Certifying the spin gap of a square pyramid in the Hubbard model

The five sites have one orbital each, and the eight bonds are 1–2–3–4–5, 1–4, 1–5, 2–5 and 3–5. The Hamiltonian is H = −t Σ hᵢⱼ + U Σ nᵢ↑nᵢ↓, where hᵢⱼ = Σσ (c†ᵢσ cⱼσ + h.c.) hops along a bond. Here t = −1 and U = 8, so energies are in units of |t|.

For three electrons in this finite lattice model, E(S) is the lowest energy with total spin S. Which spin lies lowest, and by how much?

Bounds are rounded outwards (lower ones down, upper ones up). Gaps and percentages come from the rounded numbers.

The one-electron levels are −2, −1.236, 0 (twice) and 3.236, so three free electrons leave an open shell, with one in the orbital at −1.236. Site by site, the frontier orbital is (0.26, 0.26, 0.26, 0.26, −0.85) at −1.236.

S | multiplets | free electrons | E(S) ≤ (numerical eigenvector)
1/2 | 40 | −5.24 | −4.261
3/2 | 10 | −3.24 | −3.236

The trial states suggest Δ = E(3/2) − E(1/2) ≈ 1.025, but a positive lower bound on Δ needs a lower bound on E(3/2) above −4.261. We minimize ⟨H⟩ over moments for which ⟨A†B⟩ is a positive semidefinite matrix, and verify the dual solution in interval arithmetic. The sector enters as ⟨A†Z⟩ = 0 for Z = Σnᵢ − 3 and the total Sᶻ − S and S⁺, which annihilate a multiplet's top state. Operators that lead to an impossible sector are set to annihilate the state. Moments are averaged over the eight permutations of the sites that preserve H. Rung 0 draws A and B from 1, cᵢσ, nᵢ, nᵢ↑nᵢ↓, cᵢ↑cᵢ↓ and the spins Sᵢ, and each later rung adds a family, all together with adjoints, spin-rotated images and i ↔ j.

rung | added | moments | seconds | E(1/2) ≥ | E(3/2) ≥ | Δ ≥ | Δ ≤
0 | – | 39 and 39 | 0.08 | −5.237 | −3.237 | 1.024 | 2.001
1 | nᵢ↓cᵢ↑ on the 5 sites | 53 and 53 | 0.07 | −4.501 | −3.237 | 1.024 | 1.265
2 | Sᶻᵢcⱼ↑ + S⁻ᵢcⱼ↓ on the 8 bonds | 117 and 117 | 0.2 | −4.329 | −3.237 | 1.024 | 1.093
3 | Sᶻᵢcₖ↑ + S⁻ᵢcₖ↓ on the 2 pairs i, k two bonds apart | 137 and 137 | 0.3 | −4.295 | −3.237 | 1.024 | 1.059
4 | Sᶻᵢ(nⱼ↓ − ½)cⱼ↑ + S⁻ᵢ(nⱼ↑ − ½)cⱼ↓ on the 8 bonds | 216 and 216 | 0.7 | −4.275 | −3.237 | 1.024 | 1.039
5 | c†ᵢσ cⱼσ′ and cᵢσ cⱼσ′ on the 8 bonds | 256 and 256 | 0.8 | −4.267 | −3.237 | 1.024 | 1.031

Rung 0 is the first to prove Δ > 0, and the last bracket is 0.68% as wide as the expected gap. So the ground state is a doublet, and these bounds put every other spin at least 1.024 higher. Here the sectors are small enough for verified Cholesky factorizations of H − E. With the numerical eigenvectors they give −4.2618 ≤ E(1/2) ≤ −4.2617 and −3.2361 ≤ E(3/2) ≤ −3.2360, so 1.0256 ≤ Δ ≤ 1.0258. The differences of each rung's two lower bounds, 1.264, 1.092, 1.058, 1.038 and 1.030 from rung 1 on, are only estimates. At rung 5, a rotation-invariant mixture with only ⟨S²⟩ ≥ 15/4 has 125 moments and gives E(3/2) ≥ −3.266, a loss of 0.029. Keeping Sᶻ = 3/2 but dropping the condition on S⁺ gives −3.237, with no loss at these digits.

Some uncertified moments at rung 5, beside the symmetry-averaged trial states', are:

moment | S = 1/2, optimum | S = 1/2, trial | S = 3/2, optimum | S = 3/2, trial
⟨Sᶻ₁⟩ | 0.031 | 0.031 | 0.285 | 0.285
⟨Sᶻ₅⟩ | 0.375 | 0.377 | 0.362 | 0.362
⟨h₁₂⟩ | −0.746 | −0.747 | −0.362 | −0.362
⟨h₁₅⟩ | −0.399 | −0.398 | −0.447 | −0.447
electrons per orbital at −2.000 | 1.717 | 1.717 | 1.000 | 1.000
electrons per orbital at −1.236 | 0.964 | 0.963 | 1.000 | 1.000
electrons per orbital at 0.000 | 0.152 | 0.153 | 0.500 | 0.500
electrons per orbital at 3.236 | 0.015 | 0.015 | 0.000 | 0.000

For other values of U the first rungs give these lower bounds on Δ.

U | E(1/2) ≤ | E(3/2) ≤ | difference | rung 1 | rung 2 | rung 3 | rung 4 | rung 5
−8 | −11.162 | −3.236 | 7.926 | 7.925 | 7.925 | 7.925 | 7.925 | 7.925
−2 | −6.099 | −3.236 | 2.863 | 2.862 | 2.862 | 2.862 | 2.862 | 2.862
1 | −4.962 | −3.236 | 1.726 | 1.725 | 1.725 | 1.725 | 1.725 | 1.725
2 | −4.763 | −3.236 | 1.527 | 1.526 | 1.526 | 1.526 | 1.526 | 1.526
4 | −4.508 | −3.236 | 1.272 | 1.271 | 1.271 | 1.271 | 1.271 | 1.271
16 | −4.082 | −3.236 | 0.846 | 0.845 | 0.845 | 0.845 | 0.845 | 0.845